Classical spins with Dzyaloshinskii–Moriya and Kitaev terms on the square lattice, with J₁, D₁, J₂ and K₂

The infinite square lattice consists of the integer points (x, y), with metric R² = x² + y². Each site has a classical unit vector S in three dimensions, and each pair of class 1 has the energy J₁ S·S′ + D₁ n·(S×S′) and each pair of class 2 has the energy J₂ S·S′ + K₂ S_γS′_γ. For the separation (x, y) from S to S′, n is the shortest integer vector along (x, y, 0), and γ is the axis on which n vanishes.

class | R² | example | pairs per site
1 | 1 | (0,0) to (1,0) | 2
2 | 2 | (0,0) to (1,1) | 2

Bound the ground-state energy per site, E₀, for (J₁, D₁, J₂, K₂) = (−5, 4, 2, 1), (−1, −5, −1, 3), (6, −3, 3, −1) and (5, 3, 1, 1).

Decimal bounds are rounded outwards (lower ones down, upper ones up). Gaps come from the printed bounds.

The Luttinger–Tisza method relaxes |S| = 1 on every site to ⟨|S|²⟩ = 1 on average. The energy is then a quadratic form in Fourier modes, so E₀ ≥ min λ(k), where λ is the lowest eigenvalue of Λ = ½ Σ M e^(ik·r), summed over the separations r, with M the matrix of a bond S·MS′. Here k·r = ux + vy. The nonzero upper entries are
Λ(x,x) = Λ(y,y) = J₁(cos u + cos v) + 2J₂ cos u cos v
Λ(x,z) = −D₁ i sin v
Λ(y,z) = D₁ i sin u
Λ(z,z) = J₁(cos u + cos v) + 2J₂ cos u cos v + 2K₂ cos u cos v

Symmetric points of the zone, with some exact eigenvalues, are:
k₁ = (0°, 0°): 2J₁ + 2J₂ (×2), 2J₁ + 2J₂ + 2K₂
k₂ = (180°, 0°): −2J₂ − 2K₂, −2J₂ (×2)
k₃ = (180°, 180°): 2J₂ − 2J₁ (×2), 2J₂ + 2K₂ − 2J₁

For (−5, 4, 2, 1), the largest singular value of M is √41 in class 1 and 3 in class 2, so term by term E₀ ≥ −2·√41 − 2·3 ≥ −18.81.
In floating point, λ = −6, −6, 14 at the symmetric points. The least found is −9, at k = (90°, 0°). A grid of N steps along each reciprocal period misses at most B(2π/N)²/8, where B sums bounds on Λ's second derivatives in those phases. With B = 30, the grids N = 8, 64, 8192 (refined only where needed, in interval arithmetic) each have the least λ = −9, and so prove E₀ ≥ −11.4, −9.037, −9.0001, in 0.1 s.
Coplanar spins with periods (1,0), (0,4), pointing along [0,0,−1] at (0,0); [1,0,0] at (0,1); [0,0,1] at (0,2); [−1,0,0] at (0,3), have energies per site, coupling by coupling, of (−5, −4, 0, 0) and E = −9. So −9.0001 ≤ E₀ ≤ −9. Relative to the size of the upper bound, the gaps were 109% (terms) and 0.0011% (Luttinger–Tisza, all from the grid and rounding).

For (−1, −5, −1, 3), the largest singular value of M is √26 in class 1 and 2 in class 2, so term by term E₀ ≥ −2·√26 − 2·2 ≥ −14.20.
Here λ = −4, −4, 0 at the symmetric points. The least found is −7.2910, at k = (77.3°, 77.3°). With B = 20, the grids N = 8, 64, 8192 have the least λ = −7.0711, −7.2883, −7.29096, and so prove E₀ ≥ −8.7, −7.313, −7.2910.
Coplanar spins, optimized in the 14-site cell with periods (1,1), (7,−7) (directions not listed), have energies (−0.44499, −6.89303, −0.09905, 0.14698) and E ≤ −7.2900. So −7.2910 ≤ E₀ ≤ −7.2900. The gaps were 95% (terms) and 0.014% (Luttinger–Tisza).

For (6, −3, 3, −1), the largest singular value of M is √45 in class 1 and 3 in class 2, so term by term E₀ ≥ −2·√45 − 2·3 ≥ −19.42.
Here λ = 16, −6, −8 at the symmetric points. The least found is −9.1820, at k = (180°, 110.7°). With B = 30, the grids N = 8, 64, 8192 have the least λ = −9.0267, −9.1806, −9.18198, and so prove E₀ ≥ −11.4, −9.217, −9.1820. The eigenvector there is elliptical, with axis ratio 0.88.
Coplanar spins, optimized in the 36-site cell with periods (2,0), (1,18) (directions not listed), have energies (−8.04510, −2.80957, 2.04510, −0.36207) and E ≤ −9.1716. So −9.1820 ≤ E₀ ≤ −9.1716. The gaps were 112% (terms) and 0.11% (Luttinger–Tisza).

For (5, 3, 1, 1), the largest singular value of M is √34 in class 1 and 2 in class 2, so term by term E₀ ≥ −2·√34 − 2·2 ≥ −15.67.
Here λ = 12, −4, −8 at the symmetric points. The least found is −8.7051, at k = (143.6°, 143.6°). With B = 24, the grids N = 8, 64, 8192 have the least λ = −8.6503, −8.7044, −8.70506, and so prove E₀ ≥ −10.6, −8.734, −8.7051. The eigenvector there is elliptical, with axis ratio 0.78.
Coplanar spins, optimized in the 33-site cell with periods (1,1), (−16,17) (directions not listed), have energies (−7.8395, −2.6156, 1.2342, 0.5655) and E ≤ −8.6554. So −8.7051 ≤ E₀ ≤ −8.6554. The gaps were 81% (terms) and 0.57% (Luttinger–Tisza).